CH₃ torsion in lactaldehyde: the A–E splitting

The CH₃ group of lactaldehyde (SMILES CC(O)C=O), with the dihedrals O–C–C–O near 5° and C(also bonded to H and O)–C–O–H near 5°, turns about its C–C bond. In cm⁻¹, on 2π-periodic functions,

H = −5.46 d²/dφ² + V, V = 1194(1 − cos 3φ)/2 + 9(1 − cos 6φ)/2.

V was fitted to MP2/def2-TZVP energies along a relaxed scan, and F = 5.46 comes from the reduced moment of inertia; the rounded numbers define H.

H mixes the waves exp(imφ) only within a class of m modulo 3. Let E_A and E_E be the lowest levels for m ≡ 0 and m ≡ 1, and bound δ = E_E − E_A. All claims are about this model, not about experiment.

Bounds, including derived ones, are rounded outwards (lower ones down, upper ones up). Widths, ratios and the difference of two Ritz values come from the printed numbers.

With c = cos 3φ, V = 606 − 597c − 9c² ≥ 0. The positive function exp(bc) has local energy Hψ/ψ = V + 49.14(bc − b²(1 − c²)). At b = 2.37 that is 329.9855 − 480.5382c + 267.0145c², least at c = 0.900, so by Barta's inequality both levels are at least 113.78.

In plane waves the diagonal is 5.46m² + 601.5, and m is coupled to m ± 3 by −298.5 and to m ± 6 by −2.25. For E_E keep the 5 waves m = −5, −2, 1, 4, 7, whose diagonal entries are 738, 623.34, 606.96, 688.86, 869.04. The lowest eigenvector of this block is about (0.276, 0.554, 0.628, 0.437, 0.179), and gives E_E ≤ 134.4.

Since V ≥ 0 and E_E ≤ 134.4, on the omitted waves H − E_E is at least the diagonal matrix 5.46m² − 134.4, which is 215.04 at m = −8, 411.6 at m = 10, 526.26 at m = −11 and 788.34 at m = 13, and larger beyond. Eliminating them (a Schur complement) therefore takes at most Σₘ H_am H_mb/(5.46m² − 134.4) from the block, as a matrix in a and b. The corners lose 298.5²/215.04 + 2.25²/526.26 = 414.36 at m = −5 and 298.5²/411.6 + 2.25²/788.34 = 216.48 at m = 7; the off-diagonal entries beside them lose 3.12 and 1.63, and the diagonal loses 0.0235 at m = −2 and 0.0123 at m = 4. With 48.7 subtracted from its diagonal, the lowered block has the positive pivots 274.9, 243.7, 186.6, 153.6, 3.2. So E_E ≥ 48.7.

Keeping more waves of least |m| in each class gives (fewer than 3 do not bound δ, and are left out):

waves | E_A | E_E | δ | width/final δ | time
3 | ≤ 202.2 | ≤ 206.5 | no bound | – | 2 ms
5 | [86.0, 132.3] | [48.7, 134.4] | [−84, 49] | 2.1×10⁷ | 20 ms
7 | [118.3, 120.7] | [117.5, 121.2] | [−3.2, 2.9] | 970000 | 30 ms
9 | [119.481, 119.571] | [119.45, 119.61] | [−0.13, 0.13] | 41000 | 50 ms
11 | [119.5123, 119.5145] | [119.5117, 119.5159] | [−0.0028, 0.0036] | 1000 | 70 ms
13 | [119.512935, 119.512967] | [119.512933, 119.513002] | [−4×10⁻⁵, 7×10⁻⁵] | 17 | 100 ms
15 | [119.51294180, 119.51294209] | [119.51294801, 119.51294875] | [5.9×10⁻⁶, 7.0×10⁻⁶] | 0.17 | 100 ms
17 | [119.5129418482, 119.5129418501] | [119.5129481378, 119.5129481432] | [6.2877×10⁻⁶, 6.2950×10⁻⁶] | 0.0012 | 200 ms
19 | [119.512941848454, 119.512941848463] | [119.512948138574, 119.512948138601] | [6.290111×10⁻⁶, 6.290147×10⁻⁶] | 5.7×10⁻⁶ | 200 ms

With 3 waves the omitted floor, 196.56 at |m| = 6, is not above the rounded upper bound 202.2, so E_A has no Schur bound. Barta's bound misses E_A by 5.7, or 910000 times δ, and the Schur bound overtakes it with 7 waves. The two levels' brackets separate with 15 waves. The difference of two Ritz values is no bound: with 13 waves it is 3.5×10⁻⁵. For lactaldehyde the splitting is 188.57 to 188.58 kHz, 1.15×10⁻⁶ of the free rotor's value 5.46 cm⁻¹.

Changing one thing at a time:

change | waves | E_A | δ | lower end/6.290111×10⁻⁶
CD₃ (F = 2.84) | 25 | [86.891, 86.892] | [2.555×10⁻⁹, 2.556×10⁻⁹] | 0.000406
CT₃ (F = 1.97) | 29 | [72.617, 72.618] | [9.459×10⁻¹², 9.460×10⁻¹²] | 1.50×10⁻⁶
cos 6φ term dropped | 19 | [117.95, 117.96] | [6.71942×10⁻⁶, 6.71944×10⁻⁶] | 1.07
coefficient 1194 lowered to 1000 | 17 | [109.34, 109.35] | [2.910×10⁻⁵, 2.911×10⁻⁵] | 4.63
coefficient 1194 raised to 1400 | 21 | [129.45, 129.46] | [1.393×10⁻⁶, 1.394×10⁻⁶] | 0.221

Without the term in cos 6φ H is Mathieu's operator with q = 1194/49.14 ≈ 24.2979. The deep-well formula 294.84·√(2/π)·q^(3/4)·exp(−4√q) gives 7.041×10⁻⁶, which is 1.05 times the certified 6.71942×10⁻⁶.

Gaps and ratios use the printed bounds unless stated. Intermediate decimals and uncertified values are each rounded from full precision. The final splitting is the row with 19 waves.